Contact forces on a line: energy bounds for AAABC with masses 1 : 2 : 4

Particles on a continuous line, at zero total momentum, have H = Σpᵢ²/2mᵢ − Σgᵢⱼ δ(xᵢ − xⱼ), with ħ = 1, masses m_A = 1, m_B = 2 and m_C = 4, and couplings g_AA = 0, g_AB = 1, g_AC = 4 and g_BC = 1. Like particles are bosons. Bound the bottom E of the spectrum of AAABC, and test its stability.

Bounds given as decimals are rounded outwards (lower ones down, upper ones up), and decimal values of ε down. Percentages come from the printed numbers.

Pairs. If the kinetic energy is shared out as Σaᵢⱼpᵢⱼ², with pᵢⱼ conjugate to xᵢ − xⱼ, each attractive pair contributes at least −g²/4a. With μ the reduced mass, the naive a = 1/(8μ) drops the pairs' overall motion, and Hall and Post's a = (mᵢ + mⱼ)/(2μΣm) does not. Their optimized version also mixes spectators' momenta into each pᵢⱼ (particles are numbered alphabetically). Percentages are gaps to the best upper bound, relative to its size.
The attractive pairs AB, AC and BC get a = (3/16, 5/32, 3/32) and E ≥ 3 × (−4/3) + 3 × (−128/5) − 8/3 = −1252/15 (236%), or a = (1/4, 25/72, 1/4) and E ≥ 3 × (−1) + 3 × (−288/25) − 1 = −964/25 (55%). With p₁₄ = (p₁ − p₄)/2 − (9/542)(p₂ + p₃) + (19/542)p₅, p₁₅ = (p₁ − p₅)/2 − (123/314)(p₂ + p₃) − (95/314)p₄ and p₄₅ = (p₄ − p₅)/2 − (57/176)(p₁ + p₂ + p₃), the shares can be a = (0.1891, 0.5652, 0.1464), rounded down, and E ≥ −26.91 (8.4%).

Orderings. Cut space into the orderings of the particles, and split each contact's g into shares y and y′ for the two orderings that meet there. In one ordering, give the particles numbers u that step up by y from left to right. Completing the squares |∂ᵢΨ + 2mᵢuᵢΨ|², with Σmu shifted to 0, absorbs those shares and leaves the energy ε = −2[Σmu² − (Σmu)²/Σm], so E ≥ min ε. One choice is y = g/2. Another is Barta's, 2mᵢuᵢ = −∂ᵢ ln ψ for ψ = exp(−Σκᵢⱼ|xᵢ − xⱼ|) with κ = μg, and then ε is ψ's local energy. Mirror images are counted together.
Here κ = 0 (AA), 2/3 (AB), 16/5 (AC) and 4/3 (BC).
ordering | ε for y = g/2 | 2mu from ψ | its ε
AAABC | −31/9 | −58/15, −58/15, −58/15, 2/3, 164/15 | −937/25
AAACB | −175/9 | −58/15, −58/15, −58/15, 124/15, 10/3 | −2531/75
AABAC | −283/9 | −58/15, −58/15, −2/3, −38/15, 164/15 | −2491/75
AABCA | −115/9 | −58/15, −58/15, −2/3, 68/15, 58/15 | −1883/75
AACAB | −47 | −58/15, −58/15, 28/15, 38/15, 10/3 | −1603/75
AACBA | −163/9 | −58/15, −58/15, 28/15, 2, 58/15 | −23.87
ABAAC | −27 | −58/15, −2, −38/15, −38/15, 164/15 | −29.84
ABACA | −403/9 | −58/15, −2, −38/15, 68/15, 58/15 | −21.73
ACAAB | −343/9 | −58/15, −68/15, 38/15, 38/15, 10/3 | −481/25
BAAAC | −199/9 | −10/3, −38/15, −38/15, −38/15, 164/15 | −2051/75
Halving is limited by AACAB, where u = (0, 0, 2, 4, 9/2) and E ≥ −2[145/2 − 21²/9] = −47 (89%). Barta's choice is limited by AAABC, and gives E ≥ −937/25 (51%).

Best shares. Maximizing min ε, with y + y′ ≥ g at each contact, is a convex problem, whose solution is rounded here. The last column compares its multipliers with the orderings' probabilities in the best one-term trial state, each rounded so that they add up to 1.
ordering | y | ε | probability
AAABC | 0, 0, 1.76, 0.93 | −24.97 | 0.044 / 0.033
AAACB | 0, 0, 2.48, 0.07 | −25.08 | 0.110 / 0.096
AABAC | 0, 1.39, −0.76, 2.24 | −25.15 | 0.055 / 0.042
AABCA | 0, 1.62, 0.66, 1.76 | −24.96 | 0.120 / 0.116
AACAB | 0, 2.02, 1.52, −0.5 | −25.06 | 0.148 / 0.166
AACBA | 0, 2.15, 0.34, 1.5 | −25.02 | 0.156 / 0.157
ABAAC | 1.08, −0.39, 0, 2.32 | −25.11 | 0.060 / 0.051
ABACA | 1.26, −0.62, 1.85, 1.68 | −25.12 | 0.135 / 0.139
ACAAB | 1.59, 1.98, 0, −0.26 | −25.08 | 0.121 / 0.147
BAAAC | −0.08, 0, 0, 2.41 | −25.15 | 0.051 / 0.053
So E ≥ −25.15, and with six decimals in y, E ≥ −25.06 (0.93%, 0.09 s).

Upper bounds. The state exp(−Σ c × gap between neighbours) is continuous if each rate c depends only on the two groups that the gap separates, and an ordering then has weight Π1/c, as does its mirror image.
Barta's ψ has c = 58/15 (A|AABC), 10/3 (B|AAAC), 164/15 (C|AAAB), 116/15 (AA|ABC), 88/15 (AB|AAC), 42/5 (AC|AAB) and 58/5 (BC|AAA), and the weighted mean of its unrounded ε gives E ≤ −24.60. Rates (4, 3.8, 11, 7.7, 6.4, 8.7, 11) give −24.77, and a sum of six such terms gives −24.83 (5.1 s).

Result. The same method bounds the fragments, whose energies are the break-up thresholds. For the whole cluster, −25.06 ≤ E ≤ −24.83. The thresholds obey E(AAAC) ≥ −19.57, E(AABC) ≥ −16.62, E(AAC) + E(AB) ≥ −13.27 and E(ABC) + E(AA) ≥ −8.45, and the rest are no lower than the last, so AAABC is stable by at least 5.2.